Weighted clusters for a compass-type model on the J₁–J₂ simple cubic lattice, K = (1, 0.3, 0.4)

Spins 1/2 with Pauli matrices σ = (X, Y, Z) sit on the infinite J₁–J₂ simple cubic lattice. Its 3D cell has two sites (A1, A2), and A2(0,0,−1) is A2 shifted by (0,0,−1) cells. Each cell's 18 bonds form three symmetry classes:
class 1, K₁ = 1: x-bonds A1–A2, A1–A2(0,0,−1), A1–A2(−1,0,−1); y-bonds A1–A2(0,1,0), A1–A2(−1,1,0), A1–A2(−1,1,−1) (first neighbours, making a connected net)
class 2, K₂ = 0.3: z-bonds A1–A1(1,0,0), A1–A1(0,0,1), A1–A1(1,0,1), A2–A2(1,0,0), A2–A2(0,0,1), A2–A2(1,0,1) (second neighbours, making sheets)
class 3, K₃ = 0.4: z-bonds A1–A1(0,1,0), A1–A1(1,−1,0), A1–A1(0,1,1), A2–A2(0,1,0), A2–A2(1,−1,0), A2–A2(0,1,1) (second neighbours, making separate nets)
H = Σ K σᵞᵢσᵞⱼ counts each bond once. Here γ is the bond's own axis. Bound the ground-state energy per site, e.

Bounds are rounded outwards (lower ones down, upper ones up). Unless stated otherwise, gaps and percentages come from the printed numbers.

Let k₁, k₂, k₃ be the means of ⟨σᵞσᵞ⟩ over each class. Then e = 3k₁ + 0.9 k₂ + 1.2 k₃. A symmetry that permutes the bonds' axes permutes X, Y and Z with them, by a rotation that includes time reversal if the permutation is odd. A site's half of its bonds splits by axis into anticommuting sums, with norms (1.5, 1.5, 2.1) at A1. Their squares add, so e ≥ −√(1.5² + 1.5² + 2.1²) ≥ −2.9850.

Any state bounds e from above. These repeat a unit along the given cell vectors, perhaps with commuting or disjoint gates on top, so that interval arithmetic can evaluate them on the infinite lattice.
optimized unit | repeated by | e ≤
two unentangled spins | (1,0,0) (0,1,0) (0,0,1) | −1.5 + 10⁻⁶
two spins with 18 commuting gates exp(−iθSᶻSᶻ), one a bond, in local axes | (1,0,0) (0,1,0) (0,0,1) | −1.6845
one 16-site cluster | (2,−1,1) (1,1,0) (0,2,2) | −1.6040
one 16-site cluster joined by four 4-site gates | (2,−1,1) (1,1,0) (0,2,2) | −1.6396

For Anderson's cluster bound, spread one cell's total couplings, 6 for k₁, 1.8 for k₂ and 2.4 for k₃, over the matching terms in a cluster, to make an operator W. Averaged over its symmetry copies, ⟨W⟩ = 2e in the ground state, so e ≥ λ/2 for its lowest eigenvalue λ. The weights can be tuned, and other terms added with weights that cancel over equivalent places, since neither changes that average. These are five of 38 clusters tried with tuned weights, each the best trade-off of bound and simplicity in its size range, except II, picked as a weaker contrast:
I, a tetrahedron with two of its 37 neighbours: A1, A2, A1(0,−1,0), A1(0,0,1), A2(−1,1,0), A1(−1,0,0)
II, A1 with six of its 18 neighbours: A1, A2, A2(0,1,0), A2(0,0,−1), A2(−1,1,0), A2(−1,0,−1), A2(−1,1,−1)
III, a tetrahedron with four of its 40 neighbours: A1, A1(1,0,0), A1(0,1,0), A1(0,0,−1), A2(0,0,−1), A2(0,1,0), A2(0,1,−1), A2(−1,1,−1)
IV, a tetrahedron with seven of its 36 neighbours: A1, A2, A1(0,0,1), A2(−1,1,0), A1(−1,0,0), A2(−1,0,0), A2(−1,0,−1), A1(0,−1,0), A1(0,1,1), A2(0,1,0), A2(0,1,1)
V, a class-1 bond with twelve of its 26 neighbours: A1, A2, A1(0,−1,−1), A2(0,1,1), A1(0,1,1), A2(0,−1,−1), A1(0,−1,0), A2(0,1,0), A1(1,−1,0), A2(−1,1,0), A1(0,0,1), A2(0,0,−1), A1(1,0,1), A2(−1,0,−1)

The table has certified lower bounds on e, with the number of free weights in brackets. The gap is from a row's best bound to the best trial state's energy, relative to that energy's magnitude, 1.6845.
cluster | sites | bonds by class | equal weights | tuned weights | added pair terms | added four-site terms | gap | seconds
I | 6 | 6+3+4 | −2.4793 | −2.3006 (6) | −2.2725 (20) | −2.2492 (71) | 34% | 0.6
II | 7 | 6+6+6 | −2.3542 | none free | −2.1464 (1) | none free | 27% | 0.3
III | 8 | 12+6+6 | −2.1631 | −2.1631 (1) | −2.1499 (5) | −2.1450 (11) | 27% | 1
IV | 11 | 17+9+10 | −2.0816 | −2.0198 (19) | −1.9719 (77) | not run | 17% | 25
V | 14 | 23+12+16 | −2.0392 | −1.9633 (13) | −1.9036 (60)* | not run | 13% | 71
A * marks a search that stopped early. On V, tuned weights close 21% of the gap from −2.0392 and added pair terms 17%.

Number the sites of V from 1 to 14. Each row's terms share its weight evenly.
for | terms | equal weight | mean in a ground state of that W | tuned weight
k₁ | 1–2 | 6/23 | −0.524 | 0.69
k₁ | 1–8, 1–10, 2–7, 2–9 | 24/23 | −0.564 | 2.11
k₁ | 1–12, 1–14, 2–11, 2–13 | 24/23 | −0.450 | 1.53
k₁ | 3–6, 4–5 | 12/23 | −0.572 | 0.1
k₁ | 3–12, 3–14, 4–11, 4–13 | 24/23 | −0.681 | 0.33
k₁ | 5–8, 5–10, 6–7, 6–9 | 24/23 | −0.583 | 0.71
k₁ | 7–14, 8–13, 9–12, 10–11 | 24/23 | −0.648 | 0.53
k₂ | 1–11, 1–13, 2–12, 2–14 | 0.6 | −0.103 | 1.2
k₂ | 3–7, 3–9, 4–8, 4–10 | 0.6 | −0.146 | 0.29
k₂ | 7–9, 8–10 | 0.3 | −0.161 | 0.1
k₂ | 11–13, 12–14 | 0.3 | −0.228 | 0.21
k₃ | 1–3, 2–4 | 0.3 | −0.114 | 0.37
k₃ | 1–5, 2–6 | 0.3 | −0.154 | 0.35
k₃ | 1–7, 1–9, 2–8, 2–10 | 0.6 | −0.085 | 1.05
k₃ | 5–11, 5–13, 6–12, 6–14 | 0.6 | −0.130 | 0.31
k₃ | 7–11, 8–12, 9–13, 10–14 | 0.6 | −0.190 | 0.32
Equal weights let k₁ be −0.681 on 3–12 but −0.450 on the equivalent 1–12. Tuning gives these two terms the weights 0.083 and 0.38, and both means become −0.569 in a mixture of the tuned W's lowest states. With these rounded weights, interval Cholesky factorization proves W ≥ −3.9266, so e ≥ −1.9633.

That optimum still tells apart operators that the lattice makes equivalent. Added terms equalize the sets (a) and (b) in turn, each the best of up to four tried, using eight of the 47 further free weights.
set | added terms | mean just before its turn | weight
(a) | X₁X₁₁, X₁X₁₃, X₂X₁₂, X₂X₁₄ | 0.583 | −0.05
(a) | Y₁Y₁₁, Y₁Y₁₃, Y₂Y₁₂, Y₂Y₁₄ | 0.512 | −1.37
(a) | X₃X₇, X₃X₉, X₄X₈, X₄X₁₀ | 0.467 | −0.05
(a) | Y₃Y₇, Y₃Y₉, Y₄Y₈, Y₄Y₁₀ | 0.657 | 0.22
(a) | X₇X₉, X₈X₁₀ | 0.467 | −0.11
(a) | Y₇Y₉, Y₈Y₁₀ | 0.670 | 0.55
(a) | X₁₁X₁₃, X₁₂X₁₄ | 0.603 | 0.42
(a) | Y₁₁Y₁₃, Y₁₂Y₁₄ | 0.534 | 0.39
(b) | Y₁Y₆, Y₂Y₅ | −0.113 | 0
(b) | X₇X₁₀, X₈X₉ | −0.291 | 0
The 16 earlier weights are now 0.94, 2.33, 2.15, 0.03, 0.4, 0.09, 0.06, 0.62, 0.38, 0.28, 0.52, 0.6, 0.23, 1.29, 0.21, 0.07. With this rounding, W ≥ −3.8158, so e ≥ −1.9079, a gain of 0.0554. With unrounded weights, the two steps bring 99% and 1% of the gain. The final weights of (b) round to zero. The table's −1.9036 comes from a separate certificate, with all 60 free weights tuned to seven decimals.

The best lower bound is the table's entry for V with added pair terms, whose certificate isn't printed. So −1.9036 ≤ e ≤ −1.6845, which is 0.1845 to 0.4036 below the unentangled state's −1.5.
uncertified mean | optimum of cluster V | best trial state | difference × coefficient in e
k₁ | −0.5471 | −0.5307 | 0.0492
k₂ | −0.1652 | −0.0447 | 0.1085
k₃ | −0.0942 | −0.0435 | 0.0608
The last column adds up to 0.2185, which differs from cluster V's gap of 0.2191 as its optimum's means are only approximate.

Retuning cluster IV, without added terms, at other values of K₂ gives these bounds, beside its uncertified means:
K₂ | e ≥ | k₁ | k₂ | k₃
−0.3 | −2.4160 | −0.24 | 0.81 | −0.81
−0.1 | −2.0199 | −0.45 | 0.39 | −0.46
0.1 | −1.9565 | −0.58 | −0.05 | −0.16
0.5 | −2.1244 | −0.57 | −0.20 | −0.10
0.7 | −2.2530 | −0.56 | −0.23 | −0.09
1.1 | −2.5532 | −0.53 | −0.27 | −0.08
Used as a trial state at another K₂, the original ground state has energy e + (3k₂)(K₂ − 0.3), which can't be below that row's bound. Since e ≤ −1.6845, K₂ = 1.1 gives k₂ ≥ (−2.5532 + 1.6845)/2.4 ≥ −0.362 and K₂ = −0.1 gives k₂ ≤ (−2.0199 + 1.6845)/(−1.2) ≤ 0.280.